Electrons at fillings 1/5, 3/8 and 5/7 of graphene's N = 3 Landau level, near a stronger dielectric

Spin-polarized electrons on the infinite plane are confined to graphene's N = 3 Landau level, with ν particles per flux quantum. Lengths are in magnetic lengths ℓ, and energies in e²/ℓ. A half-space with 9 times the host's permittivity begins at distance 0.4, which gives each unit charge an image −0.8. The pair potential is v(r) = 1/r − 0.8/√(r² + 0.64), with transform v̂(k) = 2π(1 − 0.8 exp(−0.8k))/k. The level's form factor is F = 1 − (5/4)x + (1/4)x² − (1/96)x³, with x = k². We bound ε, the least interaction energy per particle less the uniform mean field, in this projected model.

Bounds are rounded outwards: lower ones and their terms down, and upper ones (the trial states' energies) up. Gaps and percentages come from the printed numbers.

The guiding centres Rⱼ have a structure factor s = ⟨|Σⱼ exp(ik·Rⱼ)|²⟩/N ≥ 0, averaged over angles and without the mean density's peak. Write x = k² and [f] = ∫s f exp(−x/2) dx. A particle has on average aₘ = 2ν − 2(−1)ᵐ + [Lₘ] ≥ 0 partners of relative angular momentum m, with Laguerre's Lₘ(x). The statistics make aₘ = 0 for even m. Pairs of holes can't be negative in number either, so aₘ ≥ 8 − 4/ν for odd m. With U = (1 − (5/4)x + (1/4)x² − (1/96)x³)² v̂/(4π), ε = ε₀ + [U]/2, where ε₀ = −½∫U exp(−x/2) dx = −0.15097, rounded down. Since s ≥ 0, any W ≤ U has [W] ≤ [U]. A certificate is a W whose moment the constraints bound from below. Interval arithmetic proves each inequality for all x > 0.

Those are the pair constraints. For three-fermion operators O, ⟨O†O + OO†⟩ ≥ 0 gives matrix conditions on the same unknowns. T2 is for a pair with odd m and a hole with angular momentum j about it, up to some m + j. Its diagonal is aₘ/4 + [ψ] ≥ 1, where ψ = 2(i!/(i + l)!) xˡ Lᵢ⁽ˡ⁾(x)² exp(−x/2), i = min(m, j) and l = |m − j|. T1 is for three particles, up to some total angular momentum, and starts with 3a₁ + a₃ ≥ 16 − 16/(3ν).

ν = 1/5. Use T2 for m = 5 and j = 3, with ψ = (1/10)x²(10 − 10x + (5/2)x² − (1/6)x³)² exp(−x/2).
W = 0.0613L₀ + 0.0253L₂ + 0.0163L₃ + 0.0326L₄ + 0.0319L₅ + 0.0172L₆ + 0.0032L₇ + 0.0032ψ = 0.1878 − 0.515x + 0.914x²/2 − 0.9217x³/6 + 0.5621x⁴/24 − 0.2023x⁵/120 + 0.0396x⁶/720 − 0.0032x⁷/5040 + 0.0032ψ ≤ U

x | 0.5 | 1.1 | 2 | 4.3 | 6.9 | 10 | 15
U | 0.07341 | 0.00233 | 0.08926 | 0.06893 | 0.1257 | 1.407 | 1.391
W | 0.02872 | 0.00220 | 0.08193 | 0.06885 | 0.1251 | 1.407 | 1.114

So [W] = 0.1732 − 0.3756ν + 0.0163a₃ + 0.0311a₅ + 0.0032a₇ + 0.0032(a₅/4 + [ψ] − 1), and ε ≥ −0.15097 + 0.04904 = −0.10193.

ν = 3/8. Use T2 for m = 1 and j = 1, with ψ = 2(1 − x)² exp(−x/2). The optimum with pair constraints alone violates it, with a₁/4 + [ψ] = 0.791.
W = 0.0342L₀ + 0.009125L₁ + 0.0146L₂ + 0.0209L₄ + 0.0235L₅ + 0.0128L₆ + 0.0017L₇ + 0.0365ψ = 0.116825 − (21/64)x + 0.6027x²/2 − 0.6341x³/6 + 0.3899x⁴/24 − 0.136x⁵/120 + 0.0247x⁶/720 − 0.0017x⁷/5040 + 0.0365ψ ≤ U

x | 0.5 | 1.1 | 2 | 5.3 | 7 | 12
U | 0.07341 | 0.00233 | 0.08926 | 0.00446 | 0.1468 | 2.194
W | 0.03008 | 0.00230 | 0.07318 | 0.00416 | 0.1326 | 2.189

So [W] = 0.13285 − 0.23365ν + 0.0235a₅ + 0.0017a₇ + 0.0365(a₁/4 + [ψ] − 1), and ε ≥ −0.15097 + 0.02261 = −0.12836.

ν = 5/7. Use T2 for m = 3 and j = 2, with ψ = (2/3)x(3 − 3x + (1/2)x²)² exp(−x/2). The optimum with pair constraints alone violates it, with a₃/4 + [ψ] = 0.940.
W = 0.0501L₀ + 0.01904L₂ + 0.014705L₃ + 0.02829L₄ + 0.02451L₅ + 0.01234L₆ + 0.0014L₇ + 0.01562ψ = 0.150385 − 0.401745x + 0.692495x²/2 − 0.668765x³/6 + 0.38494x⁴/24 − 0.12795x⁵/120 + 0.02214x⁶/720 − 0.0014x⁷/5040 + 0.01562ψ ≤ U

x | 0.5 | 1 | 2 | 4.8 | 7 | 10.7 | 15
U | 0.07341 | 0.00003 | 0.08926 | 0.03021 | 0.1468 | 1.750 | 1.391
W | 0.03382 | 0.00001 | 0.07230 | 0.03013 | 0.1448 | 1.749 | 1.379

So [W] ≥ 0.02719 + 0.0108(a₃ − 12/5) + 0.02451(a₅ − 12/5) + 0.0014(a₇ − 12/5) + 0.01562(a₃/4 + [ψ] − 1), and ε ≥ −0.15097 + 0.01359 = −0.13738.

Upper bounds come from Hartree–Fock states. Uniform occupation gives νε₀, and each density wave adds its direct energy less its exchange. Each crystal starts as named and is iterated towards self-consistency, which changes its pattern where marked.

State | ν = 1/5 | ν = 3/8 | ν = 5/7
uniform occupation | −0.0301 | −0.0566 | −0.1078
stripes | −0.0789 (period 6.3) | −0.1043 (period 6.6) | −0.1277 (period 6.5)
triangular Wigner crystal | −0.0794 | −0.0771 | −0.1194 (of holes)
triangular crystal of 2-particle bubbles | −0.0885 | −0.0969 | −0.1301 (of holes)
triangular crystal of 3-particle bubbles | −0.0701 | −0.1073 | −0.1297 (of holes)
triangular crystal of 4-particle bubbles | −0.0848 (relaxed to another pattern) | −0.1026 | −0.1233 (of holes)
triangular crystal of 5-particle bubbles | – | −0.0928 | −0.1159 (of holes)

Optimized lower bounds follow, first from the pair constraints up to a given m, and last with one group of them left out.

Constraints | ν = 1/5 | ν = 3/8 | ν = 5/7 | Time
s ≥ 0 alone | −0.1510 | −0.1510 | −0.1510 | –
m ≤ 1 | −0.1510 | −0.1510 | −0.1510 | 0.1 s
m ≤ 3 | −0.1510 | −0.1510 | −0.1510 | 0.1 s
m ≤ 5 | −0.1338 | −0.1440 | −0.1464 | 0.07 s
m ≤ 7 | −0.1021 | −0.1313 | −0.1376 | 0.08 s
m ≤ 11 | −0.1008 | −0.1303 | −0.1374 | 0.2 s
m ≤ 15 | −0.1006 | −0.1301 | −0.1374 | 0.1 s
m ≤ 19 | −0.1005 | −0.1301 | −0.1374 | 0.1 s
pairs and T1 to 15 | −0.1005 | −0.1280 | −0.1374 | 0.3 s
pairs and T2 to 4 | −0.1005 | −0.1279 | −0.1374 | 0.2 s
pairs and T2 to 10 | −0.1004 | −0.1228 | −0.1362 | 0.7 s
pairs and T1 to 15 and T2 to 16 | −0.0999 | −0.1217 | −0.1361 | 1.3 s
m ≤ 19 without the statistics' zeros | −0.1008 | −0.1312 | −0.1374 | –
m ≤ 19 without aₘ ≥ 0 | −0.1494 | −0.1497 | −0.1374 | –
m ≤ 19 without hole pairs | – | – | −0.1504 | –

With gaps relative to the best trial state's gain over uniform occupation:
At ν = 1/5, −0.0999 ≤ ε ≤ −0.0885 (20%); T1 and T2 close 5.0% of the gap that pairs leave.
At ν = 3/8, −0.1217 ≤ ε ≤ −0.1073 (28%); T1 and T2 close 37% of the gap that pairs leave.
At ν = 5/7, −0.1361 ≤ ε ≤ −0.1301 (27%); T1 and T2 close 18% of the gap that pairs leave.

The first amplitudes at the relaxations' optima are uncertified, and 0 means under 0.0005.

m | 1 | 3 | 5 | 7
pseudopotential Vₘ | 0.0959 | 0.0908 | 0.0915 | 0.0519
ν = 1/5: aₘ with pair constraints | 0.29 | 0 | 0 | 0
with T1 and T2 | 0.31 | 0 | 0 | 0
in the best trial state | 1.00 | 0.004 | 0.04 | 0.20
ν = 3/8: aₘ with pair constraints | 1.89 | 0 | 0 | 1.50
with T1 and T2 | 1.47 | 0.72 | 0 | 2.42
in the best trial state | 1.52 | 0.75 | 0.79 | 1.30
ν = 5/7: aₘ with pair constraints | 2.80 | 2.40 | 2.40 | 2.40
with T1 and T2 | 2.87 | 2.40 | 2.40 | 2.73
in the best trial state | 2.80 | 2.46 | 2.64 | 2.87